Error bounds on the C4–C5 midpoint density in [1.1.1]propellane

[1.1.1]Propellane, C₅H₆, has the SMILES C1C23CC12C3, whose order numbers its heavy atoms. The conformer taken has these (x, y, z) in Å and their images under x → −x and y → −y: C1 (0, 0, 1.30), C2 (0.79, 0, 0), C3 (0, −1.12, −0.65), H on C1 (0, −0.92, 1.88), H on C3 (0, −1.17, −1.74), H on C3 (0, −2.09, −0.15). Ĥ is the Coulomb Hamiltonian of 10 electrons (26 more are frozen) in 8 orbitals: 5b₂² 8a₁² 1a₂² 3b₁² 9a₁² of Hartree–Fock (RHF) in cc-pVDZ, and the span of their 3 most occupied MP2 natural virtuals. Its rounded integrals define a finite-basis problem, not the continuum one. Energies are in mEh, with totals counted from E(RHF) = −192.707 Eh. The Fock levels are 5b₂ −515 (33% on H), 8a₁ −514 (33% on H), 1a₂ −443, 3b₁ −443, 9a₁ −366, 4b₁ 236, 10a₁ 620 (31% on C1) and 6b₂ 622. Percentages are uncertified weights of orbitals on atoms (all H together) and, below, of vectors in excitations i → a of the RHF determinant (only the largest are listed).

ψ is the lowest of 318 ¹A₁ states (in C₂v), and A is the C4–C5 midpoint density, the density of all electrons halfway between those nuclei, averaged over its C₂v images (in a₀⁻³). Operators are projected on these states. Enclose ⟨A⟩ in ψ from the means E, a and standard deviations σ, Δ of Ĥ, A in trial states φ: the normalized Møller–Plesset wavefunctions through a given order. A sharp floor under the second level may be used. Bounds are rounded outwards. Widths are taken from the printed bounds; other table entries, intermediate steps and diagnostics use unrounded values.

As an exception, ratios quoted in the text come from the printed numbers. Bounds on sin θ and the margin after ± are rounded up, and the worst-case cos θ down.

The one-electron matrix of A has the rounded eigenvalues 0 (×4), 0.0108, 0.0133, 0.0174, 0.0291, and the frozen electrons add 0.1320. Filling the unrounded ones from either end with 5 pairs gives A₋ = 0.153 ≤ A ≤ A₊ = 0.274. Shell by shell, RHF gives 0.13200 (frozen electrons) + 2×0.02209 (5b₂) + 2×0.00734 (8a₁) + 2×0.01738 (1a₂) + 2×0.00579 (3b₁) + 2×0.00113 (9a₁) ≈ 0.2395. The determinant's Δ² = 2×0.0125² (5b₂ → 6b₂) + 2×0.00661² (3b₁ → 4b₁) + 2×0.00410² (8a₁ → 10a₁) + 2×0.00161² (9a₁ → 10a₁) ≈ 0.0209², and its σ² = 279² is 24% 3b₁ 9a₁ → 4b₁ 10a₁, 24% 1a₂ 9a₁ → 4b₁ 6b₂ and 24% 9a₁² → 4b₁². The second ¹A₁ level (96% 3b₁ → 4b₁), rounded down, is β = 350. A verified Cholesky factorization of Ĥ − β plus a rank-one term proves that only ψ lies below it (this step needs the whole matrix, and is not timed below).

Write ψ = φ cos θ + χ sin θ, with χ ⊥ φ. Any admixture of levels above β adds to the spread of φ's energy, so (Temple, Eckart) tan θ ≤ σ/(β − E), which for order 1 is 70.53/(350 + 54.3): at worst, sin θ = 0.1719 and cos θ = 0.9851. If B ⪰ 0 has mean b in φ, Cauchy–Schwarz gives ⟨B⟩ ≥ ⟨ψ|B|φ⟩²/b ≥ (b cos θ − Δ sin θ)²/b for a positive bracket (Weinhold). Here a = 0.2395 and Δ = 0.02031. For B = A − 0.153 the bracket is 0.0865×0.9851 − 0.02031×0.1719 = 0.0817, so ⟨A⟩ ≥ 0.153 + 0.0817²/0.0865 ≈ 0.230. For B = 0.274 − A the bracket is 0.0345×0.9851 − 0.02031×0.1719 = 0.0305, so ⟨A⟩ ≤ 0.274 − 0.0305²/0.0345 ≈ 0.248. Without Δ, the bound a ± (A₊ − A₋) sin θ = 0.2395 ± 0.0208 is 2.3 times as wide.

The same steps for each trial state, with the milliseconds taken to find it, give:
φ | dimension | ms | E | σ | a | Δ | sin θ ≤ | lower | upper
RHF | 1 | <0.1 | 0.0 | 279 | 0.2395 | 0.0209 | 0.623 | 0.187 | 0.269
order 1 | 41 | 0.2 | −54.3 | 70.5 | 0.2395 | 0.0203 | 0.172 | 0.230 | 0.248
order 2 | 244 | 0.3 | −57.3 | 22.2 | 0.2399 | 0.0201 | 0.0544 | 0.2374 | 0.2422
order 3 | 318 | 0.4 | −57.6 | 7.04 | 0.2399 | 0.0201 | 0.0173 | 0.2392 | 0.2407
order 4 | 318 | 0.5 | −57.6 | 2.24 | 0.23995 | 0.0201 | 0.00549 | 0.23973 | 0.24018
order 6 | 318 | 0.6 | −57.6 | 0.215 | 0.239957 | 0.0201 | 0.000528 | 0.239935 | 0.239978
order 8 | 318 | 0.8 | −57.6 | 0.0195 | 0.2399569 | 0.0201 | 4.79×10⁻⁵ | 0.2399549 | 0.2399589

The RHF value, 0.23945287, is first excluded by order 4, and order 8 proves that correlation in this space raises ⟨A⟩ by 0.0005020 to 0.0005061 a₀⁻³. The width at order 8 is 0.79% of 0.000504, the distance from RHF's 0.239453 to the uncertified true 0.239957.

Diagonalization (uncertified) gives E₀ = −57.60 and ⟨A⟩ = 0.2399570, and locates the slack. For some of the trial states, the table compares the bound on sin θ that an exact E₀ would allow with the true value, and then shows what the error χ is made of and how much it changes ⟨A⟩:
φ | E − E₀ | Eckart's √((E − E₀)/(β − E₀)) | true sin θ | χ | cosine of χ and (A − a)φ | linear term, sin 2θ ⟨χ, Aφ⟩ | ⟨A⟩ − a
order 1 | 3.3 | 0.091 | 0.055 | 76% doubles | 0.18 | 0.00040 | 0.00041
order 2 | 0.32 | 0.029 | 0.017 | 75% doubles | 0.13 | 8.7×10⁻⁵ | 8.8×10⁻⁵
order 3 | 0.034 | 0.0092 | 0.0056 | 78% doubles | 0.061 | 1.4×10⁻⁵ | 1.4×10⁻⁵
order 4 | 0.0035 | 0.0030 | 0.0018 | 81% doubles | 0.042 | 3.1×10⁻⁶ | 3.1×10⁻⁶
order 6 | 3.1×10⁻⁵ | 0.00028 | 0.00017 | 80% doubles | 0.061 | 4.1×10⁻⁷ | 4.1×10⁻⁷

At order 2, the bound on sin θ is 3.2 times the truth: it allows for an error only 408 above E₀, while the root-mean-square excitation is 1290. For order 2, (A − a)φ is 95% singles and χ mainly doubles, and taking the two as parallel overstates the linear term 7.7-fold.

With order 8's sin θ ≤ 4.79×10⁻⁵, the same quantity at some other places (* averaged over equivalent places) is bounded too:
place | range | RHF | a | Δ | lower | upper
C1–C2* | [0.13, 0.272] | 0.2375 | 0.2380501 | 0.0287 | 0.2380473 | 0.2380529
C2–C4 | [0.1349, 0.1857] | 0.1857 | 0.1840184 | 0.00850 | 0.1840175 | 0.1840192

This proves the order C2–C4 < C1–C2 < C4–C5.